Ground-state bootstrap of a loop of three Josephson junctions

Superconducting islands 1 and 2 and the ground, 0, are joined by the junctions 1–0 (area 0.5), 1–2 (area 2, flux phase π/2) and 2–0. A junction of the default area, 1, has capacitance C and Josephson energy 4, in units of e²/2C. H = 4nᵀc⁻¹n + V, where c is the capacitance matrix in units of C, nⱼ = −i ∂/∂φⱼ counts Cooper pairs, with no cut-off, and
  V = −2 cos φ₁ − 4 cos φ₂ + 8 sin(φ₁ − φ₂).
Bound the ground energy E₀ on both sides.

Bounds, including derived ones, are rounded outwards (lower ones down, upper ones up). Gaps and growth factors come from the printed numbers.

Here c = [2.5, −2; −2, 3], so the charging energy is (24n₁² + 32n₁n₂ + 20n₂²)/7. For an angle θ, write i[H, θ] = 2κm with [θ, m] = i, and V′ = i[m, V]. The stationarity of m sin tθ is the recursion 2κt⟨m cos tθ m⟩ = ⟨V′ sin tθ⟩ − ½κt³⟨cos tθ⟩. For instance, at t = 1:
  θ = φ₁: κ = 24/7, m = (3n₁ + 2n₂)/3, V′ = (6 sin φ₁ + 8 sin φ₂ + 8 cos(φ₁ − φ₂))/3
    ⟨m cos θ m⟩ = (21 − 36⟨cos φ₁⟩ + 28⟨sin φ₂⟩ − 21⟨cos 2φ₁⟩ − 28⟨cos(φ₁ + φ₂)⟩ + 28⟨cos(φ₁ − φ₂)⟩ + 28⟨sin(2φ₁ − φ₂)⟩)/144
  θ = φ₁ − φ₂: κ = 12/7, m = (2n₁ − n₂)/3, V′ = (4 sin φ₁ − 4 sin φ₂ + 24 cos(φ₁ − φ₂))/3
    ⟨m cos θ m⟩ = (7⟨cos φ₁⟩ + 7⟨cos φ₂⟩ − 9⟨cos(φ₁ − φ₂)⟩ − 7⟨cos(2φ₁ − φ₂)⟩ − 7⟨cos(φ₁ − 2φ₂)⟩ + 42⟨sin(2φ₁ − 2φ₂)⟩)/36
  θ = φ₂: κ = 20/7, m = 0.8n₁ + n₂, V′ = 1.6 sin φ₁ + 4 sin φ₂ − 1.6 cos(φ₁ − φ₂)
    ⟨m cos θ m⟩ = 0.35 − 0.14⟨sin φ₁⟩ − 0.25⟨cos φ₂⟩ − 0.14⟨cos(φ₁ + φ₂)⟩ + 0.14⟨cos(φ₁ − φ₂)⟩ − 0.35⟨cos 2φ₂⟩ + 0.14⟨sin(φ₁ − 2φ₂)⟩

For a real periodic F, H is the local energy ε = (H exp F)/exp F plus a positive form in the operators ∂ⱼ − ∂ⱼF. Take
  F = 0.3 cos φ₁ + 0.7 cos φ₂ − 1.2 sin(φ₁ − φ₂)
  ∂₁F = −0.3 sin φ₁ − 1.2 cos(φ₁ − φ₂)
  ∂₂F = −0.7 sin φ₂ + 1.2 cos(φ₁ − φ₂)
  ε = (−731 − 340 cos φ₁ + 168 sin φ₁ − 700 cos φ₂ − 144 sin φ₂ + 54 cos 2φ₁ + 168 cos(φ₁ + φ₂) − 168 cos(φ₁ − φ₂) + 2080 sin(φ₁ − φ₂) + 245 cos 2φ₂ − 144 sin(2φ₁ − φ₂) − 168 sin(φ₁ − 2φ₂) − 432 cos(2φ₁ − 2φ₂))/350
A sum of squares proves ε ≥ −8.6, so E₀ ≥ −8.6. With more harmonics,
  F = 0.28 cos φ₁ + 0.8 cos φ₂ − 1.68 sin(φ₁ − φ₂) − 0.03 cos 2φ₂ + 0.03 sin(φ₁ − 2φ₂) + 0.09 cos(2φ₁ − 2φ₂)
  ε = (−61309 − 18200 cos φ₁ + 13764 sin φ₁ − 25584 cos φ₂ − 9408 sin φ₂ + 2460 cos 2φ₁ + 8960 cos(φ₁ + φ₂) − 1008 sin(φ₁ + φ₂) − 8960 cos(φ₁ − φ₂) + 79088 sin(φ₁ − φ₂) + 10000 cos 2φ₂ − 168 sin 2φ₂ − 1440 cos(2φ₁ − φ₂) − 9408 sin(2φ₁ − φ₂) − 672 cos(φ₁ + 2φ₂) − 336 cos(φ₁ − 2φ₂) − 10440 sin(φ₁ − 2φ₂) − 2400 cos 3φ₂ − 31536 cos(2φ₁ − 2φ₂) − 168 sin(2φ₁ − 2φ₂) + 2448 sin(φ₁ − 3φ₂) + 90 cos 4φ₂ + 1008 cos(3φ₁ − 2φ₂) + 3456 cos(2φ₁ − 3φ₂) − 108 sin(φ₁ − 4φ₂) − 9072 sin(3φ₁ − 3φ₂) − 153 cos(2φ₁ − 4φ₂) + 216 sin(3φ₁ − 4φ₂) + 486 cos(4φ₁ − 4φ₂))/17500
Now ε ≥ −8.25, so E₀ ≥ −8.25.

At level L, an operator O combines products of up to L of V's exponentials, and of up to L − 1 with one nⱼ. Every state has ⟨O†O⟩ ≥ 0, and the ground state is stationary and has ⟨O†[H, O]⟩ ≥ 0 too. The least and greatest ⟨H⟩ that they allow bound E₀, by exactly checked semidefinite duals. The gap is from the lower bound to the best trial energy, relative to the zero-point energy, E₀ − min V ≈ 4.92.

L | operators | lower, from ⟨O†O⟩ alone | lower | upper | gap | seconds
1 | 9 | −8.21 | −8.11 | none | 0.076 | 0.07
2 | 33 | −7.769 | −7.7396 | −6.77 | 9.6×10⁻⁴ | 1

Trial states give E₀ ≤ −5.43 (a product state) and E₀ ≤ −7.7349 (all |nⱼ| ≤ 15). With constraints left out at level 2:

restriction | lower | distance from the best trial energy grows by
⟨O†[H, O]⟩ ≥ 0 only at level 1, stationarity kept | −7.766 | ×6.6
no product of two exponentials | −7.781 | ×9.8
no new operator uses φ₁ | −7.747 | ×2.6
no new operator uses φ₁ − φ₂ | −7.769 | ×7.3
no new operator uses φ₂ | −7.761 | ×5.6

The constraints bound other means too. The last two columns are uncertified.

mean of | certified at level 2, with ⟨H⟩ ≤ the trial energy | an optimum of ⟨O†O⟩ ≥ 0 at level 1 | product state
cos φ₁ | [0.3571, 0.3650] | 0.36 | 0.45
sin(φ₁ − φ₂) | [−0.8299, −0.8280] | −0.83 | −0.59
cos φ₂ | [0.649, 0.665] | 0.67 | 0.75
n₁² | [0.7460, 0.7547] | 0.63 | 0.44
n₁n₂ | [−0.6502, −0.6413] | −0.56 | 0 within 10⁻⁴
cos(φ₁ − φ₂) | [0.1361, 0.1396] | 0.14 | 0.15
n₂² | [0.912, 0.929] | 0.77 | 0.58

With a flux phase of 0 on junction 1–2 instead, level 2 and a trial state put E₀ in [−8.6870, −8.6796], lower by at least 0.94. With a flux phase of π on junction 1–2 instead, level 2 and a trial state put E₀ in [−6.2914, −6.2879], higher by at least 1.44. The harmonic approximation min V + ½Σω, with min V ≈ −12.655 and ω ≈ 5.00, 5.54, gives −7.385, which is provably too high.